Delsarte–Yudin bounds for 128 particles on the sphere S²² with the Riesz repulsion 1/r⁶

N = 128 classical particles lie on the unit sphere in ℝ²³, and r is the chord between two. The energy E sums 1/r⁶ over all 8128 pairs, and E₀ is its minimum.

Bounds are rounded outwards (lower ones down, upper ones up). Gaps come from the printed bounds.

With t = x·y = 1 − r²/2, a pair has f(t) = 1/(2 − 2t)³. The zonal polynomials of S²² are P₁ = t, P₂ = (23t² − 1)/22, P₃ = (25t³ − 3t)/22, P₄ = (225t⁴ − 50t² + 1)/176, … By the addition theorem, each structure factor S_k = 1 + (1/64) Σ_pairs P_k(t) is a sum of squares. For h = Σ c_k P_k,
E = 8192 c₀ − 64 h(1) + Σ_pairs (f − h) + 64 Σ_(k≥1) c_k S_k,
so E₀ ≥ 8192 c₀ − 64 h(1) if h ≤ f and c₁, c₂, … ≥ 0.

Where should h touch f? The uniform moments are ⟨t^j⟩ = 0, 1/23, 0, 3/575, … If S₁ to S_m vanished, a particle's 127 partners would have Σ t^j = 128⟨t^j⟩ − 1 = −1, 105/23, −1, −191/575, … up to j = m. Rule m, the Gauss or Radau quadrature for these sums, puts w partners at each root t of a polynomial. As f's derivatives are nonnegative, its Hermite interpolant there is an h ≤ f. Each has c_k ≥ 0, and proves E₀ ≥ 64 Σ w f. The last column is the rule's own 1 + Σ w P_(m+1)(t), which no real configuration can make negative. All entries are calculated from the unrounded t and w.
m | polynomial | t (w) | f(t) | lower bound | S_(m+1)
1 | 127t + 1 | −0.008 (127) | 0.1221 | 992 | −4.8
2 | (t + 1)(1449t − 41) | −1 (4.47), 0.028 (122.53) | 0.01563, 0.1362 | 1072.8 | −3.9
3 | 1196t² + 253t − 41 | −0.319 (34.35), 0.107 (92.65) | 0.05447, 0.1758 | 1162.22 | 0.90
At m = 4 the rule needs w = −1.7 at t = −1. Rule 3 has S₅ = 1.3, S₆ = 1.0, S₇ = 0.92, S₈ = 1.0, S₉ = 1.0, and nothing negative up to k = 16, so by duality those degrees add nothing.

For an explicit h of degree 3, round the nodes to −0.3, −0.3, 0.1, 0.1 (doubled where h is tangent). Calculated unrounded and shown to 6 decimals, f's divided differences are
order 0: 0.056896, 0.056896, 0.171468, 0.171468
order 1: 0.131298, 0.28643, 0.571559
order 2: 0.38783, 0.712823
order 3: 0.812482
h = 0.056896 + 0.131298(t + 0.3) + 0.38783(t + 0.3)² + 0.812482(t + 0.3)²(t − 0.1)
= 0.123878 + 0.38837t + 0.794071t² + 0.812482t³
= 0.158402 + 0.485868 P₁ + 0.759546 P₂ + 0.714984 P₃.
Here f − h = (t + 0.3)²(t − 0.1)² f⁽⁴⁾(ξ)/24 ≥ 0, h(1) = 2.1188 and E₀ ≥ 1162.0.

The best of 167 numerical descents has, numerically, 128 inequivalent sites, with t from −0.5 to 0.230. Its verified energy gives 1162.22 ≤ E₀ ≤ 1170.34. Random positions average 1407.6, so the correlation energy (the amount that the upper bound saves) is 237.3. Relative to the correlation energy, the gap is 75% at degree 1, 41% at 2 and 3.4% at 3.

Of the remaining gap of 8.12, Σ (f − h) supplies 84.1% (all shares are uncertified, and from unrounded values). Here the trial's pairs are assigned to the relaxed optimum's nearest shell in t:
r | partners, relaxed | partners, trial | share of gap
1.336 | 92.7 | 93.95 | 58.5%
1.624 | 34.3 | 33.05 | 25.6%
The S_k supply 15.9%. Forbidding P_k at degree 3 adds the last column to the relative gap. A 0 means zero within the solvers' tolerance.
k | c_k | relaxed S_k | trial S_k | share of gap | loss
1 | 0.487 | 0 | 3.5×10⁻⁶ | under 0.1% | 324%
2 | 0.767 | 0 | 0.00096 | 0.6% | 72%
3 | 0.705 | 0 | 0.028 | 15.3% | 38%

No slack term can exceed the gap, so a ground state has every r ≥ 0.68 (by interval bounds on the last f − h; the trial's least is 1.241) and S₁ ≤ 8.12/(64c₁) ≤ 0.27, or |Σx| ≤ 5.9.